Glauber dynamics of the Ising model with mixed couplings on the honeycomb bilayer

Every site of the honeycomb bilayer (each site has 3 in-plane bonds and 1 interlayer bond) has a spin + or −. A configuration's weight has a factor 5/3 per in-plane bond with equal spins and 9/10 per interlayer bond with equal spins. At rate 1 each site is redrawn given the rest. Bound the generator's least nonzero decay rate Δ, for all large periodic systems whose sides are multiples of 6 cells.

All bounds and ranges are rounded outwards (lower limits down, upper ones up). The percentage width comes from the printed bounds.

Dobrushin's bound. A one-site difference between two coupled copies heals at rate 1. It spreads to a neighbour no faster than its influence, the total variation by which it changes that neighbour's law. So Δ ≥ 1 − Σ influence. Throughout, outside neighbours are treated as independent, even if shared or adjacent, which only adds cases. A site's law, as one neighbour (the partner) changes, with one row for each value of its odds:
other neighbours | odds +:− without the partner | P(+) if the partner is +, − | influence (decimals rounded up)
in-plane bond:
in-plane ++, interlayer + | 5:2 | 25/31, 3/5 | 32/155
in-plane ++, interlayer − | 250:81 | 1250/1493, 50/77 | 0.1879
in-plane +−, interlayer + | 9:10 | 3/5, 27/77 | 96/385
in-plane +−, interlayer − | 10:9 | 50/77, 2/5 | 96/385
in-plane −−, interlayer + | 81:250 | 27/77, 243/1493 | 0.1879
in-plane −−, interlayer − | 2:5 | 2/5, 6/31 | 32/155
interlayer bond:
in-plane +++ | 125:27 | 25/31, 1250/1493 | 0.0308
in-plane ++− | 5:3 | 3/5, 50/77 | 19/385
in-plane +−− | 3:5 | 27/77, 2/5 | 19/385
in-plane −−− | 27:125 | 243/1493, 6/31 | 0.0308
Here 1 − (3·96/385 + 1·19/385) gives Δ ≥ 78/385.

Pairs. Minus the generator is a sum H of projectors hₓ = 1 − (conditional average over site x), which commute unless adjacent, so H² ≥ H + Σ{h,h′} over bonds. Also {h,h′} ≥ −c(h + h′), with c the two sites' maximal correlation given the rest. The largest distinct values:
bond | their odds without each other | joint weights | c²
in-plane | 9:10, 9:10 | [[81,54], [54,100]] | 5184²/(135·154·135·154) = 9216/148225
interlayer | 5:3, 5:3 | [[75,50], [50,27]] | 475²/(125·77·125·77) = 361/148225
So the largest c on each bond equals the largest influence, and this gains nothing on Dobrushin.

The coefficient of h may depend on the other sites, which h leaves alone. An exact check shows {h,h′} + ah + a′h′ ≥ 0 with these a, listed by the site's odds without its partner, for partner +, −:
in-plane bond: 5:2 → 0.24, 0.2; 250:81 → 0.24, 0.18; 9:10 → 0.25, 0.26; 10:9 → 0.26, 0.25; 81:250 → 0.18, 0.24; 2:5 → 0.2, 0.24
interlayer bond: 125:27 → 0.04, 0.04; 5:3 → 0.05, 0.05; 27:125 → 0.04, 0.04; 3:5 → 0.05, 0.05
Over its bonds, a site's a add up, for example, to 3·0.24 + 0.04 = 0.76 amid in-plane +++, interlayer +; 3·0.24 + 0.04 = 0.76 amid in-plane +++, interlayer −; 0.2 + 2·0.25 + 0.05 = 0.75 amid in-plane ++−, interlayer +; 0.18 + 2·0.26 + 0.05 = 0.75 amid in-plane ++−, interlayer −; 2·0.26 + 0.18 + 0.05 = 0.75 amid in-plane +−−, interlayer +; 2·0.25 + 0.2 + 0.05 = 0.75 amid in-plane +−−, interlayer −; 3·0.24 + 0.04 = 0.76 amid in-plane −−−, interlayer −. The largest possible sum is 0.76, so Δ ≥ 0.24.

Clusters. A semidefinite program shares the products in H² among the bonds and the connected sets of k sites, so that each set's Σb{h,h′} + Σah is ≥ 0 for every boundary. Then Δ ≥ 1 − Σa, summed over the sets that contain a site.
k | shapes | boundary cases | Δ ≥ (each a constant) | Δ ≥ (each a depends on the neighbours) | unknowns in the latter | seconds
2 | 2 | 31 | 0.202 | 0.264 | 20 | 0.03
3 | 2 | 187 | 0.235 | 0.277 | 81 | 0.3
4 | 6 | 1097 | 0.258 | 0.281 | 207 | 9.9
Without the positive products of non-neighbours, k = 4 gives 0.276.

Upper bound. Δ ≤ ⟨H²⟩/⟨H⟩ for any test function. Take Σεₓuₓ, with u = 1, −1 on +, − and ε changing sign across interlayer bonds only. With dₓ = hₓuₓ, the ratio is 1 + 2Σ_bonds Re(ε*ε′)⟨dd′⟩/Σ_sites |ε|²⟨d²⟩. Each average lies between its extremes over all boundary conditions of a surrounding patch:
patch | ⟨d²⟩ | ⟨dd′⟩ in-plane | ⟨dd′⟩ interlayer | Δ ≤
8 sites (0.02 s) | 0.753 to 0.857 | −0.196 to −0.162 | 0.0303 to 0.0386 | 0.398
10 sites (0.03 s) | 0.773 to 0.855 | −0.196 to −0.164 | 0.0312 to 0.0386 | 0.389
14 sites (0.04 s) | 0.802 to 0.839 | −0.193 to −0.169 | 0.0328 to 0.0383 | 0.357
20 sites (0.6 s) | 0.808 to 0.837 | −0.187 to −0.178 | 0.0346 to 0.037 | 0.321
Per cell, the last is 1 + (−12·0.178 − 4·0.0346)/(4·0.837). So 0.281 ≤ Δ ≤ 0.321, a width of 12% of the upper bound.